A ladder of bounds on the lowest ¹Σ⁺, ³Σ⁺ and ³Π levels of LiH₂³⁺ (line with spacings R and 3R/2, R = 1.25 bohr)

Two electrons move in the continuum around fixed nuclei: H(1), Li and H(2) lie on a line in that order, with spacings R and 3R/2, where R = 1.25. In atomic units Ĥ = h₁ + h₂ + 1/r₁₂, with h = −∇²/2 − 1/r_H(1) − 3/r_Li − 1/r_H(2). Energies omit the nuclear repulsion, 3/1.25 + 3/1.875 + 1/3.125 = 4.32. The point group is C∞v, of whose rotations about the z axis only multiples of 45° are used to sort the states. In each of the sectors ¹Σ⁺ (totally symmetric), ³Σ⁺ and ³Π (transforming like x), the levels are E₀ ≤ E₁ ≤ …, with each multiplet counted once. Enclose E₀.

Bounds are rounded outwards (lower ones and ρ down, upper ones up). Percentage gaps come from the printed numbers.

The simplest bound unites the centres. With the hydrogen-like g_A = −∇²/2 − 5/r_A, h = (1/5)g_H(1) + (3/5)g_Li + (1/5)g_H(2), so dropping the repulsion and filling each g's shells gives at least −25 for singlets (1s²) and −15.625 for triplets (1s 2s). The states of h below −0.63 are counted by the eigenvalues above 1 of its Birman–Schwinger kernel. Expanding that in 1950 Sturmians, with a bound on the rest, shows that eigenvalue number 31 is at most 0.945, so there are only 30: 10×σ + 6×π + 3×δ + φ. Gaussian orbitals |i⟩ approximate those, and 6×σ + 3×π + δ more allow for correlation. Bounds on their residuals prove h ≥ Σ eᵢ|i⟩⟨i| − 0.63(1 − P), where P projects on all 44. These are the main ones used below, with their radius about the centre of charge, their mean inverse distance from each kind of centre (which shows where they sit) and their e:

orbital | √⟨r²⟩ | ⟨1/r_H(1)⟩ | ⟨1/r_Li⟩ | ⟨1/r_H(2)⟩ | e
1σ | 0.596 | 0.82 | 3.00 | 0.53 | −5.840
2σ | 1.52 | 1.22 | 0.88 | 0.57 | −2.687
3σ | 1.81 | 0.61 | 0.85 | 0.90 | −2.342
1π | 1.54 | 0.62 | 0.86 | 0.46 | −2.169
4σ | 2.2 | 0.53 | 0.59 | 0.70 | −1.563
2π | 2.5 | 0.47 | 0.49 | 0.48 | −1.324
5σ | 3.0 | 0.48 | 0.50 | 0.41 | −1.247
3π | 3.3 | 0.37 | 0.45 | 0.31 | −1.111
4π | 3.7 | 0.34 | 0.32 | 0.35 | −0.815

¹Σ⁺ has 16·17/2 (σ⊗σ) + 9·10/2 (π⊗π) + 4·5/2 (δ⊗δ) + 1·2/2 (φ⊗φ) = 192 configurations. ³Σ⁺ has 16·15/2 (σ⊗σ) + 9·8/2 (π⊗π) + 4·3/2 (δ⊗δ) = 162 configurations. ³Π has 16·9 (σ⊗π) + 9·4 (π⊗δ) + 4·1 (δ⊗φ) = 184 configurations. Without repulsion a configuration has its bare energy, the sum of its e. A state with an electron outside P is only known to lie above −5.840 − 0.63 = −6.470, a ceiling on every bound from these orbitals. Bazley's projection restores part of the repulsion: by Cauchy–Schwarz, 1/r₁₂ is at least the operator that is (Q r₁₂ Q)⁻¹ on a set Q of configurations and 0 elsewhere, so that replacement lowers every level.

Alone in Q, a configuration is lifted by 1/⟨r₁₂⟩, which is less than its true ⟨1/r₁₂⟩, while the others stay at their bare energies. The lowest few are:

sector | configuration | bare | ⟨r₁₂⟩ | bare + 1/⟨r₁₂⟩ | ⟨1/r₁₂⟩
¹Σ⁺ | (1σ)² | −5.840 − 5.840 = −11.680 | 0.7303 | −10.31 | 1.87
¹Σ⁺ | 1σ 2σ | −5.840 − 2.687 = −8.527 | 1.406 | −7.82 | 0.922
¹Σ⁺ | 1σ 3σ | −5.840 − 2.342 = −8.182 | 1.799 | −7.63 | 0.781
¹Σ⁺ | 1σ 4σ | −5.840 − 1.563 = −7.403 | 2.150 | −6.94 | 0.583
³Σ⁺ | 1σ 2σ | −5.840 − 2.687 = −8.527 | 1.534 | −7.88 | 0.763
³Σ⁺ | 1σ 3σ | −5.840 − 2.342 = −8.182 | 1.835 | −7.64 | 0.627
³Σ⁺ | 1σ 4σ | −5.840 − 1.563 = −7.403 | 2.163 | −6.94 | 0.542
³Σ⁺ | 1σ 5σ | −5.840 − 1.247 = −7.087 | 2.822 | −6.73 | 0.458
³Π | 1σ 1π | −5.840 − 2.169 = −8.009 | 1.564 | −7.37 | 0.762
³Π | 1σ 2π | −5.840 − 1.324 = −7.164 | 2.405 | −6.75 | 0.482
³Π | 1σ 3π | −5.840 − 1.111 = −6.951 | 3.133 | −6.63 | 0.414
³Π | 1σ 4π | −5.840 − 0.815 = −6.655 | 3.535 | −6.37 | 0.323

With Q made of all configurations of the lowest orbitals (32 s in all), each sector's first two levels are bounded as follows:

orbitals | size of Q in ¹Σ⁺ | E₀ ≥ | E₁ ≥ | size of Q in ³Σ⁺ | E₀ ≥ | E₁ ≥ | size of Q in ³Π | E₀ ≥ | E₁ ≥
1 | 1 | −10.311 | −8.527 | 0 | −8.527 | −8.182 | 0 | −8.009 | −7.164
2 | 3 | −10.304 | −8.182 | 1 | −8.182 | −7.876 | 0 | −8.009 | −7.164
3 | 6 | −10.263 | −7.814 | 3 | −7.869 | −7.634 | 0 | −8.009 | −7.164
5 | 7 | −10.259 | −7.814 | 3 | −7.869 | −7.634 | 3 | −7.366 | −7.164
8 | 13 | −10.252 | −7.806 | 7 | −7.865 | −7.633 | 8 | −7.363 | −6.951
12 | 25 | −10.239 | −7.785 | 16 | −7.848 | −7.619 | 14 | −7.361 | −6.951
18 | 47 | −10.235 | −7.782 | 34 | −7.846 | −7.617 | 36 | −7.344 | −6.745
30 | 83 | −10.229 | −7.776 | 63 | −7.842 | −7.613 | 81 | −7.339 | −6.737
37 | 134 | −10.206 | −7.759 | 109 | −7.835 | −7.606 | 131 | −7.329 | −6.727
44 | 192 | −10.075 | −7.732 | 162 | −7.811 | −7.586 | 184 | −7.308 | −6.724

For a normalized ψ of K symmetrized correlated Gaussians, λ = ⟨Ĥ⟩ is an upper bound and r = (Ĥ − λ)ψ is the residual. If λ < ρ ≤ E₁, then (Ĥ − E₀)(Ĥ − ρ) ≥ 0, which gives Temple's E₀ ≥ λ − ‖r‖²/(ρ − λ). Even with half its kinetic energy, h is certified to stay above −11. So with T the electrons' kinetic energy and any s > 0, Ĥ + c ≥ (T + s)/2 for c = 22 + s/2. Dividing the product by Ĥ + c discounts the residual's short wavelengths, and gives the weighted bound E₀ ≥ λ − μ(ρ + c)/(ρ − λ) for a certified μ ≥ 2⟨r|(T + s)⁻¹|r⟩. Both norms are rounded up far enough to cover the rounding of λ.

¹Σ⁺ has ρ = −7.732, s = 5 and c = 24.5:

K | λ | ‖r‖² | μ | Temple's bound | weighted bound | seconds
4 | −9.900 | 23.0 | 0.120 | −20.6 | −10.829 | 0.2
8 | −9.946 | 13.0 | 0.0300 | −15.82 | −10.174 | 0.4
16 | −9.9574 | 6.05 | 0.00730 | −12.68 | −10.0125 | 0.7
32 | −9.96096 | 3.38 | 0.000929 | −11.48 | −9.96795 | 1.6
64 | −9.961294 | 1.36 | 9.33×10⁻⁵ | −10.572 | −9.961996 | 4.9
128 | −9.9613270 | 0.510 | 6.99×10⁻⁶ | −10.191 | −9.9613796 | 14
256 | −9.96132923 | 0.301 | 8.84×10⁻⁷ | −10.097 | −9.96133588 | 48

In the last row ρ − λ = 2.22932923, so the weighted bound subtracts 8.84×10⁻⁷·16.768/2.22932923 ≤ 0.00000665.

³Σ⁺ has ρ = −7.586, s = 5 and c = 24.5:

K | λ | ‖r‖² | μ | Temple's bound | weighted bound | seconds
4 | −7.599 | 18.3 | 0.146 | −1415.3 | −197.557 | 0.2
8 | −7.732 | 15.3 | 0.107 | −112.6 | −20.128 | 0.4
16 | −7.787 | 9.65 | 0.0285 | −55.8 | −10.186 | 0.7
32 | −7.800 | 4.93 | 0.00545 | −30.9 | −8.231 | 1.8
64 | −7.8027 | 2.42 | 0.000748 | −19.0 | −7.8611 | 5.0
128 | −7.80308 | 0.772 | 6.01×10⁻⁵ | −11.36 | −7.80777 | 14
256 | −7.803102 | 0.318 | 8.04×10⁻⁶ | −9.27 | −7.803729 | 46

In the last row ρ − λ = 0.217102, so the weighted bound subtracts 8.04×10⁻⁶·16.914/0.217102 ≤ 0.000627.

³Π has ρ = −6.724, s = 5 and c = 24.5 (its Gaussians also reach ³Φ, which Bazley's bound puts above −6.470):

K | λ | ‖r‖² | μ | Temple's bound | weighted bound | seconds
4 | −7.243 | 16.2 | 0.0919 | −38.5 | −10.391 | 0.3
8 | −7.280 | 7.00 | 0.0211 | −19.9 | −7.955 | 0.7
16 | −7.295 | 5.40 | 0.00679 | −16.76 | −7.507 | 1.5
32 | −7.2984 | 2.21 | 0.00112 | −11.15 | −7.3331 | 3.5
64 | −7.29894 | 0.751 | 0.000184 | −8.61 | −7.30463 | 8.0
128 | −7.29901 | 0.400 | 4.35×10⁻⁵ | −7.995 | −7.30036 | 22
256 | −7.299025 | 0.343 | 1.23×10⁻⁵ | −7.896 | −7.299406 | 70

In the last row ρ − λ = 0.575025, so the weighted bound subtracts 1.23×10⁻⁵·17.776/0.575025 ≤ 0.000381.

Here are the lower bounds together. In brackets is each one's gap to the best upper bound, relative to the ionization energy (the ion's ground energy, from a separate trial function, less this level's upper bound: −5.839 + 9.961 = 4.122 for ¹Σ⁺, −5.839 + 7.803 = 1.964 for ³Σ⁺, −5.839 + 7.299 = 1.460 for ³Π).

method | ¹Σ⁺ | ³Σ⁺ | ³Π
united centres | −25 (365%) | −15.625 (398%) | −15.625 (570%)
bare | −11.680 (42%) | −8.527 (37%) | −8.009 (49%)
Bazley, one configuration | −10.311 (8.5%) | −8.182 (19%) | −7.370 (4.9%)
Bazley, 44 orbitals | −10.075 (2.8%) | −7.811 (0.40%) | −7.308 (0.61%)
Temple | −10.097 (3.3%) | −9.27 (75%) | −7.896 (41%)
weighted | −9.96133588 (0.00016%) | −7.803729 (0.032%) | −7.299406 (0.026%)
E₀ ∈ | [−9.96133588, −9.96132923] | [−7.803729, −7.803102] | [−7.299406, −7.299025]

³Σ⁺ − ¹Σ⁺ is in [2.15760023, 2.15823388], and the first row whose bound on ³Σ⁺ proves that order is "bare". ³Π − ¹Σ⁺ is in [2.66192323, 2.66231088], and the first row whose bound on ³Π proves that order is "bare". Adding 4.32 for the centres puts ¹Σ⁺ above −5.642, at least 1.580 above separated ground-state Li⁺ + H⁺ + H⁺ (at most −(3 − 5/16)² ≤ −7.222, by a screened 1s² trial function). Adding 4.32 for the centres puts ³Σ⁺ above −3.484, at least 1.516 above separated ground-state Li²⁺ + H + H⁺ (−9/2 − 1/2 = −5). The lowest triplet is ³Σ⁺, as the same methods give ³Π ≥ −7.299406, ³Δ ≥ −6.616 and at least −6.470 in every other sector. The last trial functions have these means, which are not bounds (Σ runs over the electrons, and equivalent centres are averaged):

state | kinetic energy | r₁₂ | 1/r₁₂ | Σ1/r_H(1) | Σ1/r_Li | Σ1/r_H(2)
¹Σ⁺ | 7.286 | 0.862 | 1.565 | 1.660 | 5.366 | 1.056
³Σ⁺ | 5.729 | 1.72 | 0.680 | 1.868 | 3.715 | 1.199
³Π | 5.436 | 1.83 | 0.652 | 1.383 | 3.677 | 0.974